Two-electron density-matrix bounds for doublet AlP⁺ at 3.7 Å, (7e, 8o)

The bond is stretched from 2.18 to 3.7 Å. H is the Coulomb Hamiltonian of 7 electrons in the 8 natural orbitals of a ²A₂ CASSCF/cc-pVTZ solution, with 10 inner orbitals (6 a₁, 2 b₁, 2 b₂) kept full. This finite model is defined by its integrals in double precision, and its lower bounds say nothing about the continuum.

Orbitals (C2v labels; outer means beyond the valence shells):
1 (a₁): P 3sσ
2 (a₁): Al 3sσ
3 (b₁), 4 (b₂): P 3pπ
5 (a₁): P 3pσ
6 (b₁), 7 (b₂): Al 3pπ
8 (a₁): outer P dσ

The determinant Φ with occupations |22102000⟩ and unpaired spins up lies at −582.3066 hartree. E is H's lowest doublet eigenvalue, in millihartree (mEh) from there, and −E will be called the correlation energy. How closely does each positivity condition bound E, and what does it forbid?

Energy bounds are rounded outwards (lower ones down, upper ones up). The gaps and percentages that follow come from the printed numbers.

⟨H⟩ is linear in the one- and two-electron density matrices (the moments), so its minimum under conditions that every state obeys is a lower bound, here certified in interval arithmetic. The minimizing moments are called the optimum. With annihilators a, occupations n = a†a and their total N, ⟨B†B⟩ ≥ 0 for any linear combination B of monomials aa (D), a†a† (Q) or a†a (G). For aaa (T1) or a†aa (T2), the three-electron terms cancel in ⟨B†B + BB†⟩ ≥ 0. With S_z = S = 1/2, the sum rules are ⟨X(N↑ − 4)⟩ = ⟨X(N↓ − 3)⟩ = ⟨XS₊⟩ = 0 for X = 1 or a†a. They fix 6 ↑↑, 12 ↑↓ and 3 ↓↓ electron pairs, and 6, 20 and 10 hole pairs. The 876 distinct moments fill blocks of these sizes.
operators | A₁ | A₂ | B₁ | B₂
D, Q, ΔS_z = 0 | 24 | 8 | 16 | 16
D, Q, ΔS_z = ±1 | 8 | 4 | 8 | 8
G, ΔS_z = 0 | 48 | 16 | 32 | 32
G, ΔS_z = ±1 | 24 | 8 | 16 | 16
T1, ΔS_z = ±1/2 | 64 | 48 | 56 | 56
T1, ΔS_z = ±3/2 | 12 | 16 | 14 | 14
T2, ΔS_z = ±1/2 | 224 | 144 | 184 | 184
T2, ΔS_z = ±3/2 | 64 | 48 | 56 | 56

Full CI (560 ²A₂ functions) gives a state Ψ with the leading weights |22111000⟩ 0.921, |12111001⟩ 0.028, |20111200⟩ 0.023, |20111020⟩ 0.023, |02111002⟩ 0.0018, |10111201⟩ 0.00071 and occupations 1.966, 1.904, 1.000, 1.000, 0.999, 0.049, 0.049, 0.034. By symmetry Φ has no weight in it, so the correlation energy here includes a change of configuration. Ψ proves E ≤ −83.1182 and is numerically exact, so a lower bound's gap to that is its own slack.

In the ladder, Pauli caps each spin orbital at one electron. An eigenvalue is the least value of a condition's mean square over B with coefficients of norm 1, and the last column has those below −10⁻⁵ of the next two conditions, at each optimum.
conditions | E ≥ | gap | gap over −E | seconds | eigenvalues
D | −2607 | 2523.8818 | 3036% | 0.3 | Q −2.5, G −8.9
D+Pauli | −1682 | 1598.8818 | 1924% | 0.3 | Q −1.0, G −4.4
DQ | −824 | 740.8818 | 891% | 0.3 | G −2.0, T1 −0.50
DG | −98.74 | 15.6218 | 19% | 0.5 | Q −0.099, T1 −0.11
DQG | −90.63 | 7.5118 | 9.0% | 0.5 | T1 −0.019, T2 −0.029
DQG+T1 | −84.747 | 1.6288 | 2.0% | 1.3 | T2 −0.011
DQG+T2 | −83.1764 | 0.0582 | 0.070% | 9.3 | T1 −0.00002
DQG+T1+T2 | −83.1756 | 0.0574 | 0.069% | 7.7 | –

D alone lets orbital 2 [Al 3sσ] hold 3.49 electrons, and Pauli closes 37% of the D gap.

The D+Pauli optimum violates Q, for example on orbital 2 [Al 3sσ]. For B = a†₂↑a†₂↓, B†B = (1−n₂↑)(1−n₂↓) = 1 − n₂↑ − n₂↓ + n₂↑n₂↓ has the mean 0.047 in Ψ, but −0.980 in that optimum. In all, Q closes 54% of the D+Pauli gap. Imposing this inequality alone gives E ≥ −1436, or 29% of the gain from Q.

The DQ optimum violates G, for example on orbitals 3 [P 3pπ] and 6 [Al 3pπ]. For B = a†₆↑a₃↓, B†B = n₃↓(1−n₆↑) = n₃↓ − n₃↓n₆↑ has the mean 0.165 in Ψ, but −0.978 in that optimum. In all, G closes 99% of the DQ gap. Imposing this inequality alone gives E ≥ −820, or 0.5% of the gain from G. All of G on these 2 orbitals gives E ≥ −811, or 1.8% of that gain.

The DG optimum violates Q, for example on orbitals 2 [Al 3sσ] and 5 [P 3pσ]. Take B₁ = a†₂↑a†₂↓ and B₂ = a†₅↑a†₅↓.
rounded mean of | Ψ | DG
B₁†B₁ = (1−n₂↑)(1−n₂↓) = 1 − n₂↑ − n₂↓ + n₂↑n₂↓ | 0.047 | 0.049
B₂†B₂ = (1−n₅↑)(1−n₅↓) = 1 − n₅↑ − n₅↓ + n₅↑n₅↓ | 0.001 | 0.010
B₁†B₂ = a₂↓a₂↑a†₅↑a†₅↓ = a†₅↑a†₅↓a₂↓a₂↑ | 0.000 | −0.085
In the last column the cross term's size exceeds the Cauchy–Schwarz limit √(0.049×0.010) = 0.022. For B = B₁ + B₂, ⟨B†B⟩ = 0.049 + 0.010 − 2×0.085 = −0.111, against 0.048 in Ψ. In all, Q closes 52% of the DG gap. Imposing this 2×2 block alone gives E ≥ −98.49, or 3.1% of the gain from Q. All of Q on these 2 orbitals gives E ≥ −98.42, or 3.9% of that gain.

The DQG optimum violates T1, for example on orbitals 3, 4 [P 3pπ]. For B = a₄↑a₃↓a₃↑ (braces are anticommutators), {B†, B} = n₃↑n₃↓n₄↑ + (1−n₃↑)(1−n₃↓)(1−n₄↑) = 1 − n₃↑ − n₃↓ − n₄↑ + n₃↑n₃↓ + n₃↑n₄↑ + n₃↓n₄↑ has the rounded mean 0.000 in Ψ, but −0.009 in that optimum. In all, T1 closes 78% of the DQG gap. Imposing this inequality alone gains next to nothing. All of T1 on these 2 orbitals gives E ≥ −90.56, or 1.2% of the gain from T1.

The DQG optimum violates T2, for example on orbitals 3 [P 3pπ] and 6 [Al 3pπ]. For B = a†₆↑a₆↓a₃↓, {B†, B} = n₃↓(1−n₆↑)n₆↓ + (1−n₃↓)n₆↑(1−n₆↓) = n₆↑ − n₃↓n₆↑ + n₃↓n₆↓ − n₆↑n₆↓ has the rounded mean 0.000 in Ψ, but −0.010 in that optimum. In all, T2 closes 99.2% of the DQG gap. Imposing this inequality alone gains next to nothing. All of T2 on these 2 orbitals gains next to nothing.

The DQG+T1 optimum violates T2, for example on orbitals 3 [P 3pπ] and 6 [Al 3pπ]. For B = a†₆↓a₆↑a₃↑, {B†, B} = n₃↑n₆↑(1−n₆↓) + (1−n₃↑)(1−n₆↑)n₆↓ = n₆↓ + n₃↑n₆↑ − n₃↑n₆↓ − n₆↑n₆↓ has the rounded mean 0.000 in Ψ, but −0.006 in that optimum. In all, T2 closes 96% of the DQG+T1 gap. Imposing this inequality alone gives E ≥ −84.743, or 0.3% of the gain from T2. All of T2 on these 2 orbitals gives E ≥ −84.731, or 1.0% of that gain.

The optima's moments, here and above, are uncertified. In this selection, n with no arrow counts both spins, and S is an orbital's spin.
rounded mean of | Ψ | DQG+T1+T2 | DQG+T1 | DQG | DQ
n₁ | 1.966 | 1.966 | 1.963 | 1.959 | 1.246
n₂ | 1.904 | 1.904 | 1.900 | 1.894 | 1.003
n₃, n₄ | 1.000 | 1.000 | 0.976 | 0.946 | 0.915
n₅ | 0.999 | 0.999 | 1.045 | 1.071 | 0.718
n₆, n₇ | 0.049 | 0.049 | 0.053 | 0.073 | 0.997
n₈ | 0.034 | 0.034 | 0.035 | 0.038 | 0.211
a†₆↑a†₆↓a₂↓a₂↑ | −0.149 | −0.149 | −0.151 | −0.159 | −0.003
a†₈↑a†₈↓a₁↓a₁↑ | −0.042 | −0.043 | −0.045 | −0.056 | 0.000
a†₇↑a†₇↓a₆↓a₆↑ | 0.024 | 0.024 | 0.025 | 0.027 | 0.004
S₃·S₅ | −0.486 | −0.486 | −0.447 | −0.404 | 0.025
S₃·S₄ | 0.250 | 0.250 | 0.232 | 0.218 | 0.006

So −83.1756 ≤ E ≤ −83.1182.